The kinetic energy of H₃CZnH from density matrices under an energy cap

H₃CZnH has C–Zn–H′ in that order along the threefold axis z, and one H in the yz plane. It has C–H = 1.10 Å, C–Zn = 1.95 Å, Zn–H′ = 1.55 Å and ∠HCZn = 111°. Ĥ is the Coulomb Hamiltonian of 8 electrons (32 more are frozen) in 7 orbitals: 5e⁴ 9a₁² 10a₁² of Hartree–Fock (RHF) in cc-pVDZ, and the span of their 3 most occupied MP2 natural virtuals. Its rounded integrals define a finite-basis problem, not the continuum one. Energies are in mEh, with totals counted from E(RHF) = −1818.011 Eh. The Fock levels are 5e −523 (54% on C), 9a₁ −445 (49% on Zn), 10a₁ −375 (48% on C), 11a₁ 451 (54% on Zn) and 6e 611 (55% on H). Percentages are uncertified weights of orbitals on sets of like atoms and, below, of vectors in excitations i → a of the RHF determinant (only the largest are listed).

ψ is the lowest of 260 ¹A′ states (in Cs), and A is the kinetic energy, ½Σp² over the 8 active electrons (in Eh). Operators are projected on these states. Enclose ⟨A⟩ in ψ by semidefinite programs over the 365 elements of the one- and two-electron density matrices, given the electron number N, the spin S and an upper bound U on the energy. Bounds are rounded outwards. Widths are taken from the printed bounds; other table entries, intermediate steps and diagnostics use unrounded values.

The one-electron matrix of A has the rounded eigenvalues 0.787 (×2), 0.981, 1.395, 2.339 (×2), 2.848. Filling the unrounded ones from either end with 4 pairs gives A₋ = 7.9 ≤ A ≤ A₊ = 17.85. Shell by shell, RHF gives 4×1.019 (5e) + 2×1.424 (9a₁) + 2×1.167 (10a₁) ≈ 9.26. Every state has ⟨O†O⟩ ≥ 0 for O ~ aa (D), a†a† (Q) and a†a (G), and ⟨O†O + OO†⟩ ≥ 0 for aaa (T1) and a†aa (T2). For O ~ a†a that keep its spin and spatial symmetry, the eigenstate ψ also obeys 11 Brillouin equations ⟨[Ĥ, O]⟩ = 0 (B) and, being the lowest, stability, ⟨[O†, [Ĥ, O]]⟩ ≥ 0 (St). So ⟨A⟩ lies between the extremes of A over all density matrices that pass these tests and have ⟨Ĥ⟩ ≤ U; no gap is needed. With U = −40.94, from full CI, verified dual solutions give these intervals, whose widths are in units of 0.0719, the distance from RHF's 9.2565 to the uncertified true 9.3284:
conditions | largest block | seconds | energy ≥ | ⟨A⟩ | width
D and occupations ≤ 2 | 18 | 0.15 | −1728 | [A₋, 15.24] | 100
DQ | 18 | 0.22 | −178 | [8.73, 10.61] | 26
DQG | 29 | 0.51 | −44.7 | [9.19, 9.50] | 4.3
DQG + B | 29 | 0.44 | −44.7 | [9.301, 9.388] | 1.2
DQG + T1 + T2 | 185 | 9.2 | −41.009 | [9.308, 9.349] | 0.57
DQG + T1 + T2 + B | 185 | 10 | −41.009 | [9.323, 9.335] | 0.17

B removes 72% of the DQG width. It cannot raise the energy bound, since the relaxed set is closed under orbital rotations. T1 and T2 take the distance from that bound to U from 3.76 to 0.069, for which a square-root law predicts a width of 0.31×√(0.069/3.76) ≈ 0.042; it is 0.041. Keeping occupations between 0 and 2, DQG + B gives [9.29, 9.40] without D, [9.29, 9.43] without Q and [9.26, 10.33] without G.

On states of this N and S, with the squares O†O sorted by O's spin, the DQG certificates read, with rounded multipliers, A − 9.19 ⪰ 0.0193(U − Ĥ) + squares, whose mean in ψ includes 77% from singlet G, 13% from triplet G and 5.3% from singlet Q; and 9.50 − A ⪰ 0.0208(U − Ĥ) + squares, whose mean in ψ includes 77% from singlet G, 14% from triplet G and 6.3% from singlet Q. DQG's extreme one-electron density matrices (uncertified) differ most in:
element | of A | at the minimum | in ψ | at the maximum
5e–6e | 0.553 | −0.030 | 0.009 | 0.050
9a₁–11a₁ | 0.34 | −0.046 | −0.011 | 0.023
10a₁–11a₁ | 0.404 | −0.033 | 8×10⁻⁵ | 0.034
11a₁ | 2.634 | 0.019 | 0.019 | 0.026
The minimum has |⟨[Ĥ, O]⟩| = 110 for the rotation of 5e into 6e, and a violated doublet T2 condition, led by a†(6e) a(6e) a(5e). The maximum has |⟨[Ĥ, O]⟩| = 110 for the rotation of 5e into 6e, and a violated doublet T2 condition, led by a†(6e) a(5e) a(6e).

Looser caps give these intervals, beside the extremes over genuine states under the same cap:
cap U | all ¹A′ states (uncertified) | DQG | DQG + B | DQG + B + St
none | – | [A₋, 17.85] | [9.25, 17.49] | [9.25, 13.86]
0 (RHF) | [8.87, 9.85] | [8.85, 9.90] | [9.25, 9.57] | [9.25, 9.57]
−40.0 (CISD) | [9.25, 9.40] | [9.17, 9.52] | [9.297, 9.395] | [9.297, 9.395]
−40.94 (full CI) | [9.322, 9.335] | [9.19, 9.50] | [9.301, 9.388] | [9.301, 9.388]

Under the RHF and CISD caps, DQG + B gives a narrower interval than perfect knowledge of which density matrices belong to states would. With no cap, B and St leave 46% of DQG's interval, and B alone 83%. The RHF value, 9.2565, is first excluded by DQG + B, and DQG + T1 + T2 + B proves that correlation in this space raises ⟨A⟩ by 0.066 to 0.079 Eh.